Frustration among eleven commuting Pauli strings on four qubits

Each site has a spin ½ with Pauli matrices X, Y, Z, and a string is a product of these. Using the relations among its commuting terms, find the lowest eigenvalue E₀ of
  (a) H = Y₁Z₂ + 2X₃Z₄ − 2Z₁X₂X₃ + 2X₁Y₂X₃ − 2X₁Y₂Z₄ − Z₁X₂Z₄ + 2Y₁Z₃X₄ + 2Y₁Y₃Y₄ − 2Z₂Z₃X₄ − 2Z₂Y₃Y₄ − Y₁Z₂X₃Z₄
  (b) H = −4X₁Z₂ − 3Z₃Y₄ − 2Y₁X₂Z₃ + 5Z₁Y₂Y₄ − 3Y₁X₂Y₄ − 5X₁X₃Z₄ − 4X₁Y₃X₄ − 3Z₂Y₃X₄ − 3Z₁X₂Y₃Z₄ − 4X₁Z₂Z₃Y₄ − 3Y₁Y₂X₃X₄
  (c) H = −Z₁Z₂ − Z₃Z₄ − X₁Y₂Z₃ − 2X₁Y₂Z₄ + Y₁X₂Z₄ + 2Z₁Y₃Y₄ − Z₂Y₃Y₄ − Z₂X₃X₄ − 2X₁X₂Y₃X₄ + 2Y₁Y₂X₃Y₄ + 2Z₁Z₂Z₃Z₄

(a) Give each string the sign that H favours: g₁ = −Y₁Z₂, g₂ = −X₃Z₄, g₃ = Z₁X₂X₃, g₄ = −X₁Y₂X₃, g₅ = X₁Y₂Z₄, g₆ = Z₁X₂Z₄, g₇ = −Y₁Z₃X₄, g₈ = −Y₁Y₃Y₄, g₉ = Z₂Z₃X₄, g₁₀ = Z₂Y₃Y₄, g₁₁ = Y₁Z₂X₃Z₄. With the projectors uₖ = (1 − gₖ)/2,
  H = −19 + 2u₁ + 4u₂ + 4u₃ + 4u₄ + 4u₅ + 2u₆ + 4u₇ + 4u₈ + 4u₉ + 4u₁₀ + 2u₁₁.

Where a product is −1, at least one factor is −1. Among the frustrated products are
  g₁g₃g₄ = (X₁Y₂X₃)(−X₁Y₂X₃) = −1, so u₁ + u₃ + u₄ ≥ 1
  g₂g₇g₈ = (Y₁Y₃Y₄)(−Y₁Y₃Y₄) = −1, so u₂ + u₇ + u₈ ≥ 1
  g₂g₉g₁₀ = (−Z₂Y₃Y₄)(Z₂Y₃Y₄) = −1, so u₂ + u₉ + u₁₀ ≥ 1
  g₇g₁₀g₁₁ = (−Y₁Z₂X₃Z₄)(Y₁Z₂X₃Z₄) = −1, so u₇ + u₁₀ + u₁₁ ≥ 1
  g₈g₉g₁₁ = (−Y₁Z₂X₃Z₄)(Y₁Z₂X₃Z₄) = −1, so u₈ + u₉ + u₁₁ ≥ 1
  g₃g₄g₇g₉ = (Y₁Z₂)(−Y₁Z₃X₄)(Z₂Z₃X₄) = (−Z₂Z₃X₄)(Z₂Z₃X₄) = −1, so u₃ + u₄ + u₇ + u₉ ≥ 1
  g₃g₄g₈g₁₀ = (Y₁Z₂)(−Y₁Y₃Y₄)(Z₂Y₃Y₄) = (−Z₂Y₃Y₄)(Z₂Y₃Y₄) = −1, so u₃ + u₄ + u₈ + u₁₀ ≥ 1
With weights 2, 2, 2, 1, 1, 1 and 1 they add up to 2u₁ + 4u₂ + 4u₃ + 4u₄ + 4u₇ + 4u₈ + 4u₉ + 4u₁₀ + 2u₁₁ ≥ 10. No coefficient exceeds H's, so E₀ ≥ −19 + 10 = −9.

The strings g₁, g₂, g₃ and g₇ are independent, so some state has g₁ = g₃ = g₇ = 1, g₂ = −1. In it
  g₄ = −g₁g₃ = −1
  g₅ = −g₁g₂g₃ = 1
  g₆ = −g₂g₃ = 1
  g₈ = −g₂g₇ = 1
  g₉ = g₁g₇ = 1
  g₁₀ = −g₁g₂g₇ = 1
  g₁₁ = g₁g₂ = −1
It pays for g₂, g₄ and g₁₁, and has energy −19 + 4 + 4 + 2 = −9. The bounds meet, so E₀ = −9.

(b) Let g₁ = X₁Z₂, g₂ = Z₃Y₄, g₃ = Y₁X₂Z₃, g₄ = −Z₁Y₂Y₄, g₅ = Y₁X₂Y₄, g₆ = X₁X₃Z₄, g₇ = X₁Y₃X₄, g₈ = Z₂Y₃X₄, g₉ = Z₁X₂Y₃Z₄, g₁₀ = X₁Z₂Z₃Y₄, g₁₁ = Y₁Y₂X₃X₄. Then
  H = −39 + 8u₁ + 6u₂ + 4u₃ + 10u₄ + 6u₅ + 10u₆ + 8u₇ + 6u₈ + 6u₉ + 8u₁₀ + 6u₁₁.

Among the frustrated products are
  g₂g₆g₇ = (−X₁Y₃X₄)(X₁Y₃X₄) = −1, so u₂ + u₆ + u₇ ≥ 1
  g₃g₈g₁₁ = (−Y₁Y₂X₃X₄)(Y₁Y₂X₃X₄) = −1, so u₃ + u₈ + u₁₁ ≥ 1
  g₄g₈g₉ = (−Z₁X₂Y₃Z₄)(Z₁X₂Y₃Z₄) = −1, so u₄ + u₈ + u₉ ≥ 1
  g₅g₇g₉ = (−Z₁X₂Y₃Z₄)(Z₁X₂Y₃Z₄) = −1, so u₅ + u₇ + u₉ ≥ 1
With weights 6, 4, 2 and 2 they add up to 6u₂ + 4u₃ + 2u₄ + 2u₅ + 6u₆ + 8u₇ + 6u₈ + 4u₉ + 4u₁₁ ≥ 14, so E₀ ≥ −39 + 14 = −25.

The strings g₁, g₂, g₃ and g₆ are independent, so some state has g₁ = g₂ = g₃ = g₆ = 1. In it
  g₄ = g₁g₂g₃ = 1
  g₅ = g₂g₃ = 1
  g₇ = −g₂g₆ = −1
  g₈ = −g₁g₂g₆ = −1
  g₉ = g₃g₆ = 1
  g₁₀ = g₁g₂ = 1
  g₁₁ = g₁g₂g₃g₆ = 1
It pays for g₇ and g₈, and has energy −39 + 8 + 6 = −25. The bounds meet, so E₀ = −25.

(c) Let g₁ = Z₁Z₂, g₂ = Z₃Z₄, g₃ = X₁Y₂Z₃, g₄ = X₁Y₂Z₄, g₅ = −Y₁X₂Z₄, g₆ = −Z₁Y₃Y₄, g₇ = Z₂Y₃Y₄, g₈ = Z₂X₃X₄, g₉ = X₁X₂Y₃X₄, g₁₀ = −Y₁Y₂X₃Y₄, g₁₁ = −Z₁Z₂Z₃Z₄. Then
  H = −16 + 2u₁ + 2u₂ + 2u₃ + 4u₄ + 2u₅ + 4u₆ + 2u₇ + 2u₈ + 4u₉ + 4u₁₀ + 4u₁₁.

Among the frustrated products are
  g₁g₂g₁₁ = (Z₁Z₂Z₃Z₄)(−Z₁Z₂Z₃Z₄) = −1, so u₁ + u₂ + u₁₁ ≥ 1
  g₁g₄g₅ = (Y₁X₂Z₄)(−Y₁X₂Z₄) = −1, so u₁ + u₄ + u₅ ≥ 1
  g₂g₇g₈ = (−Z₂X₃X₄)(Z₂X₃X₄) = −1, so u₂ + u₇ + u₈ ≥ 1
  g₃g₆g₁₀ = (Y₁Y₂X₃Y₄)(−Y₁Y₂X₃Y₄) = −1, so u₃ + u₆ + u₁₀ ≥ 1
  g₃g₈g₉ = (−X₁X₂Y₃X₄)(X₁X₂Y₃X₄) = −1, so u₃ + u₈ + u₉ ≥ 1
  g₉g₁₀g₁₁ = (Z₁Z₂Z₃Z₄)(−Z₁Z₂Z₃Z₄) = −1, so u₉ + u₁₀ + u₁₁ ≥ 1
With weights 1, 1, 1, 1, 1 and 3 they add up to 2u₁ + 2u₂ + 2u₃ + u₄ + u₅ + u₆ + u₇ + 2u₈ + 4u₉ + 4u₁₀ + 4u₁₁ ≥ 8, so E₀ ≥ −16 + 8 = −8.

The strings g₁, g₂, g₃ and g₆ are independent, so some state has g₁ = −1, g₂ = g₃ = g₆ = 1. In it
  g₄ = g₂g₃ = 1
  g₅ = −g₁g₂g₃ = 1
  g₇ = −g₁g₆ = 1
  g₈ = g₁g₂g₆ = −1
  g₉ = −g₁g₂g₃g₆ = 1
  g₁₀ = −g₃g₆ = −1
  g₁₁ = −g₁g₂ = 1
It pays for g₁, g₈ and g₁₀, and has energy −16 + 2 + 2 + 4 = −8. The bounds meet, so E₀ = −8.